Cutting benzo[b]fluoranthene into fragments: lower bounds in the Hubbard model

The molecule is C₂₀H₁₂, with the SMILES C1=CC=C2C(=C1)C1=CC=CC3=C1C2=CC1=CC=CC=C13. Its 20 carbons, numbered in that order, have one π orbital each, and the 24 bonds are 1–2–3–4–5–6, 7–8–…–20, 1–6, 4–13, 5–7, 7–12, 11–20 and 15–20. The Hamiltonian is H = −t Σ hᵢⱼ + U Σ nᵢ↑nᵢ↓, where hᵢⱼ = Σσ (c†ᵢσ cⱼσ + h.c.) hops along a bond. Here t = 1 and U = 2, so energies are in units of t.

We bound E₀, the lowest energy of this finite lattice model with 20 π electrons, using interacting pieces of at most six atoms.

Bounds are rounded outwards (lower ones down, upper ones up), unless marked “about”. Gaps and percentages come from the printed numbers.

From above, the best determinant found gives −18.259 and a matrix-product state of bond dimension 300 gives E₀ ≤ −19.505, with a hopping energy of −27.0. For a lower bound, put xᵢ = nᵢ − 1 and qᵢ = xᵢ²/2. Since Σxᵢ = 0, the on-site terms equal 2Σqᵢ, and any multiple μΣxᵢ can be subtracted. If H is cut into pieces, E₀ is at least the sum of their lowest eigenvalues, each taken over all electron numbers N and spins S (Anderson's bound).

Start with the bonds. Each term is shared equally among those of the 24 pieces that contain it. Here μ = 0. Like pieces share a row.

piece | how many | N, S | energy ≥
−h₁₂ + q₁ + q₂ | 8 | 2, 0 | −1.5616
−h₃₄ + q₃ + (2/3)q₄ | 8 | 2, 0 | −1.6263
−h₄₅ + (2/3)(q₄ + q₅) | 8 | 2, 0 | −1.6943

So E₀ ≥ −8×1.5616 − 8×1.6263 − 8×1.6943 = −39.0576.

The next table tunes the shares, then adds a free-electron piece that spans the whole graph (its minimum is −Σ|one-electron levels|), and then lets overlapping pieces trade terms Sᵢ·Sⱼ, xᵢxⱼ and longer hops that cancel in the sum. Each entry has its own tuned μ.

pieces | how many | atoms in each | equal | tuned | free piece | trades | gap/hopping energy | seconds
bonds | 24 | 2 | −39.06 | −39.04 | −25.90 | −25.90 | 24% | 5.8
stars (an atom and its neighbours) | 20 | 3–4 | −24.05 | −22.27 | −22.11 | −22.05 | 9.4% | 11
connected triples | 36 | 3 | −26.72 | −25.41 | −23.01 | −22.90 | 13% | 24
pentagons and hexagons | 5 | 5–6 | −23.47 | −23.19 | −21.73 | −21.59 | 7.7% | 16
connected sets of four | 64 | 4 | −27.13 | −22.03 | −21.87 | −21.10 | 5.9% | 180
bonds with all their neighbours | 24 | 4–6 | −24.19 | −21.82 | −21.68 | −20.39 | 3.3% | 120

For the bonds with all their neighbours, the three steps remove 51%, 3% and 28% of the equal shares' gap. The connected sets of four end above the pentagons and hexagons, although the latter have up to six atoms. Without the free piece, the tuned bonds do worse than simply dropping U, which gives about −28.26.

Here is a whole certificate on the pentagons and hexagons, with the shares from the column “free piece” rounded. Here μ = 0. A piece's slack is its mean in the trial state less its bound.

piece | copies | N, S | energy ≥ | slack
−h₁₂ − 0.9(h₁₆ + h₂₃) − 0.5h₃₄ − 0.2h₄₅ − 0.6h₅₆ + 2(q₁ + q₂ + q₃ + q₆) + 1.3(q₄ + q₅) − 0.1(x₄ + x₅) | 1 | 6, 0 | −3.334 | 0.230
−0.2(h₄₅ + h₄,₁₃) − 0.3(h₅₇ + h₇,₁₂ + h₁₂,₁₃) + 0.7(q₄ + q₅) + 0.8(q₇ + q₁₃) + 1.2q₁₂ | 1 | 5, 1/2 | −0.828 | 0.474
−0.6h₇₈ − 0.1h₇,₁₂ − 0.9h₈₉ − h₉,₁₀ − 0.5h₁₀,₁₁ − 0.2h₁₁,₁₂ + 1.2q₇ + 2(q₈ + q₉ + q₁₀) + 1.5q₁₁ + 0.2q₁₂ | 1 | 6, 0 | −2.655 | 0.289
−0.1(h₁₁,₁₂ + h₁₁,₂₀ + h₁₅,₂₀) − 0.2h₁₂,₁₃ − 0.5h₁₃,₁₄ − 0.4h₁₄,₁₅ + 0.5q₁₁ + 0.6q₁₂ + 1.2q₁₃ + 2q₁₄ + 0.8q₁₅ + 0.4q₂₀ | 1 | 6, 0 | −0.898 | 0.385
−0.6h₁₅,₁₆ − 0.2h₁₅,₂₀ − (h₁₆,₁₇ + h₁₇,₁₈) − 0.9h₁₈,₁₉ − 0.5h₁₉,₂₀ + 1.2q₁₅ + 2(q₁₆ + q₁₇ + q₁₈ + q₁₉) + 1.6q₂₀ | 1 | 6, 0 | −3.433 | 0.290
−0.1(h₁₆ + h₂₃ + h₈₉ + h₁₈,₁₉) − 0.5(h₃₄ + h₁₀,₁₁ + h₁₂,₁₃ + h₁₃,₁₄ + h₁₉,₂₀) − 0.6(h₄₅ + h₇,₁₂ + h₁₄,₁₅) − 0.8h₄,₁₃ − 0.4(h₅₆ + h₇₈ + h₁₅,₁₆) − 0.7(h₅₇ + h₁₁,₁₂ + h₁₅,₂₀) − 0.9h₁₁,₂₀ + 0.1(x₄ + x₅) | 1 | free | −10.712 | 0.688

So E₀ ≥ −3.334 − 0.828 − 2.655 − 0.898 − 3.433 − 10.712 = −21.860. The slacks add up to 2.356, which is this certificate's gap up to rounding, and 29% of that lies in the free piece. The best entry in the table of all the cuts gives −20.39 ≤ E₀ ≤ −19.505.